Casimir bounds for a Heisenberg magnet on a graph of eleven sites and 14 bonds

Site i has spin sᵢ and spin vector Sᵢ (ħ = 1). Enclose the lowest eigenvalue E₀ of
  (a) H = 5S₁·S₂ + S₂·S₃ + 5S₂·S₄ + 2S₂·S₅ + 2S₃·S₆ + S₄·S₇ + 2S₅·S₆ + S₅·S₇ + 5S₅·S₈ + 5S₆·S₉ + 2S₆·S₁₀ + 5S₈·S₁₀ + S₉·S₁₁ + S₁₀·S₁₁, with spin 1 on sites 1, 3, 4, 5, 6, 7, 8, 9 and 11; 1/2 on sites 2 and 10
  (b) H = 2S₁·S₂ + 2S₂·S₃ + 2S₂·S₄ + 4S₂·S₅ + 3S₃·S₆ + 2S₄·S₇ + 2S₅·S₆ + 3S₅·S₇ + 4S₅·S₈ + 4S₆·S₉ + 3S₆·S₁₀ + 2S₈·S₁₀ + 2S₉·S₁₁ + 2S₁₀·S₁₁, with all spins 1/2
  (c) H = 3S₁·S₂ + 3S₂·S₃ + 4S₂·S₄ + 5S₂·S₅ + 5S₃·S₆ + 3S₄·S₇ + 5S₅·S₆ + 5S₅·S₇ + 3S₅·S₈ + 5S₆·S₉ + 4S₆·S₁₀ + 5S₈·S₁₀ + 4S₉·S₁₁ + 3S₁₀·S₁₁, with spin 1/2 on sites 1, 2, 4, 6, 7, 8 and 11; 3/2 on sites 3, 5, 9 and 10

Bounds are rounded outwards (lower ones down, upper ones up). Percentages come from the rounded numbers as printed.

(a) Giving each term its own lowest eigenvalue, E₀ ≥ −55. Larger blocks can do better, and the addition of angular momenta solves some of them.

If the spins of two groups of sites add up to p ≥ q, the scalar product of their spin vectors is at least −q(p + 1). Allowing stars (a site with some of its neighbours), write H as the sum of the left sides in
  S₁·S₂ ≥ −(1/2)·2 = −1
  2S₆·S₉ ≥ −2·1·2 = −4
  3S₂·(S₁ + S₄) ≥ −3·(1/2)·3 = −9/2
  S₂·(S₁ + S₃ + S₄ + S₅) ≥ −(1/2)·5 = −5/2
  S₄·(S₂ + S₇) ≥ −1·(5/2) = −5/2
  S₅·(S₂ + S₆ + S₇ + S₈) ≥ −1·(9/2) = −9/2
  S₆·(S₃ + S₉ + S₁₀) ≥ −1·(7/2) = −7/2
  S₆·(S₃ + S₅ + S₉ + S₁₀) ≥ −9/2
  4S₈·(S₅ + S₁₀) ≥ −4·1·(5/2) = −10
  S₉·(S₆ + S₁₁) ≥ −1·3 = −3
  S₁₀·(S₈ + S₁₁) ≥ −(1/2)·3 = −3/2
The shared terms add up: 1 + 3 + 1 = 5 for S₁·S₂; 2 + 1 + 1 + 1 = 5 for S₆·S₉; 3 + 1 + 1 = 5 for S₂·S₄; 1 + 1 = 2 for S₂·S₅, S₅·S₆, S₃·S₆, S₆·S₁₀; 1 + 4 = 5 for S₅·S₈; 4 + 1 = 5 for S₈·S₁₀. So E₀ ≥ −83/2 = −41.5. Allowing bipartite blocks (two groups with every bond between them) gains nothing.

For an upper bound, take the state with
  S₁ + S₄ (spin 2) and S₂ coupled to spin 3/2 up, with scalar product −3/2 and ⟨S₁ᶻ⟩ = ⟨S₄ᶻ⟩ = 9/10, ⟨S₂ᶻ⟩ = −3/10
  S₃ + S₉ (spin 2) and S₆ coupled to spin 1 up, with scalar product −3 and ⟨S₃ᶻ⟩ = ⟨S₉ᶻ⟩ = 3/4, ⟨S₆ᶻ⟩ = −1/2
  S₅ + S₁₀ (spin 3/2) and S₈ coupled to spin 1/2 up, with scalar product −5/2 and ⟨S₅ᶻ⟩ = 5/9, ⟨S₈ᶻ⟩ = −1/3, ⟨S₁₀ᶻ⟩ = 5/18
  S₁₁ᶻ = S₇ᶻ = −1
In a group of sites at its largest spin p, Sᵢ acts as sᵢ/p times the group's spin, and an inner bond gives sᵢsⱼ. The moments follow from a rule: if spins p and q are coupled to total spin S with Sᶻ = S, the first has the mean z component [S(S+1) + p(p+1) − q(q+1)]/(2S + 2). A bond between separate factors of the state gives ⟨Sᵢᶻ⟩⟨Sⱼᶻ⟩. This gives ⟨H⟩ = 5·(−3/4) + (−3/10)·(3/4) + 5·(−3/4) + 2·(−3/10)·(5/9) + 2·(−3/2) + (9/10)·(−1) + 2·(5/9)·(−1/2) + (5/9)·(−1) + 5·(−5/3) + 5·(−3/2) + 2·(−1/2)·(5/18) + 5·(−5/6) + (3/4)·(−1) + (5/18)·(−1) = −275/8 = −34.375.

Hence −41.5 ≤ E₀ ≤ −34.375, a gap of 21% of the trial energy's depth below the spectrum's mean (at 0).

(b) Term by term, E₀ ≥ −111/4.

Allowing stars, write H as the sum of the left sides in
  S₄·S₇ ≥ −(1/2)·(3/2) = −3/4
  S₆·S₉ ≥ −3/4
  2S₂·(S₁ + S₃ + S₄ + S₅) ≥ −2·(1/2)·3 = −3
  2S₅·(S₂ + S₆ + S₇ + S₈) ≥ −3
  3S₆·(S₃ + S₉ + S₁₀) ≥ −3·(1/2)·(5/2) = −15/4
  S₇·(S₄ + S₅) ≥ −1
  2S₈·(S₅ + S₁₀) ≥ −2·(1/2)·2 = −2
  2S₁₁·(S₉ + S₁₀) ≥ −2
Here 1 + 1 = 2 for S₄·S₇; 1 + 3 = 4 for S₆·S₉; 2 + 2 = 4 for S₂·S₅, S₅·S₈; 2 + 1 = 3 for S₅·S₇. So E₀ ≥ −65/4 = −16.25. Allowing bipartite blocks gains nothing.

For an upper bound, take the state with
  S₁ + S₄ + S₅ (spin 3/2) and S₂ + S₇ + S₈ (spin 3/2) coupled to spin 0, with scalar product −15/4
  S₃ + S₉ + S₁₀ (spin 3/2) and S₆ + S₁₁ (spin 1) coupled to spin 1/2 up, with scalar product −5/2 and ⟨S₃ᶻ⟩ = ⟨S₉ᶻ⟩ = ⟨S₁₀ᶻ⟩ = 5/18, ⟨S₆ᶻ⟩ = ⟨S₁₁ᶻ⟩ = −1/6
This gives ⟨H⟩ = 2·(−5/12) + 2·(−5/12) + 4·(−5/12) + 3·(−5/12) + 2·(−5/12) + 3·(−5/12) + 4·(−5/12) + 4·(−5/12) + 3·(−5/12) + 2·(−5/12) + 2·(−5/12) = −155/12 ≤ −12.9166.

Hence −16.25 ≤ E₀ ≤ −12.9166, a gap of 26% of the trial energy's depth below the spectrum's mean (at 0). Numerically (uncertified) E₀ ≈ −14.4636, so the lower bound has 54% of the slack.

(c) Term by term, E₀ ≥ −265/4.

Allowing stars, write H as the sum of the left sides in
  S₅·S₇ ≥ −(1/2)·(5/2) = −5/4
  2S₈·S₁₀ ≥ −2·(1/2)·(5/2) = −5/2
  S₉·S₁₁ ≥ −5/4
  S₂·(S₄ + S₅) ≥ −(1/2)·3 = −3/2
  3S₂·(S₁ + S₃ + S₄ + S₅) ≥ −3·(1/2)·5 = −15/2
  S₅·(S₂ + S₇) ≥ −1·(5/2) = −5/2
  S₆·(S₃ + S₅ + S₉) ≥ −(1/2)·(11/2) = −11/4
  4S₆·(S₃ + S₅ + S₉ + S₁₀) ≥ −4·(1/2)·7 = −14
  3S₇·(S₄ + S₅) ≥ −3·(1/2)·3 = −9/2
  3S₈·(S₅ + S₁₀) ≥ −3·(1/2)·4 = −6
  3S₁₁·(S₉ + S₁₀) ≥ −6
Here 1 + 1 + 3 = 5 for S₅·S₇; 2 + 3 = 5 for S₈·S₁₀; 1 + 3 = 4 for S₉·S₁₁, S₂·S₄; 1 + 3 + 1 = 5 for S₂·S₅; 1 + 4 = 5 for S₃·S₆, S₅·S₆, S₆·S₉. So E₀ ≥ −199/4 = −49.75. Allowing bipartite blocks gains nothing.

For an upper bound, take the state with
  S₃ + S₉ + S₁₀ (spin 9/2) and S₆ + S₈ + S₁₁ (spin 3/2) coupled to spin 3 down, with scalar product −33/4 and ⟨S₃ᶻ⟩ = ⟨S₉ᶻ⟩ = ⟨S₁₀ᶻ⟩ = −11/8, ⟨S₆ᶻ⟩ = ⟨S₈ᶻ⟩ = ⟨S₁₁ᶻ⟩ = 3/8
  S₄ + S₅ (spin 2) and S₂ + S₇ (spin 1) coupled to spin 1 down, with scalar product −3 and ⟨S₂ᶻ⟩ = ⟨S₇ᶻ⟩ = 1/4, ⟨S₄ᶻ⟩ = −3/8, ⟨S₅ᶻ⟩ = −9/8
  S₁ᶻ = −1/2
This gives ⟨H⟩ = 3·(−1/2)·(1/4) + 3·(1/4)·(−11/8) + 4·(−3/8) + 5·(−9/8) + 5·(−11/12) + 3·(−3/8) + 5·(−9/8)·(3/8) + 5·(−9/8) + 3·(−9/8)·(3/8) + 5·(−11/12) + 4·(−11/12) + 5·(−11/12) + 4·(−11/12) + 3·(−11/12) = −4079/96 ≤ −42.4895.

Hence −49.75 ≤ E₀ ≤ −42.4895, a gap of 17% of the trial energy's depth below the spectrum's mean (at 0). Numerically E₀ ≈ −47.2433, so the upper bound has 65% of the slack.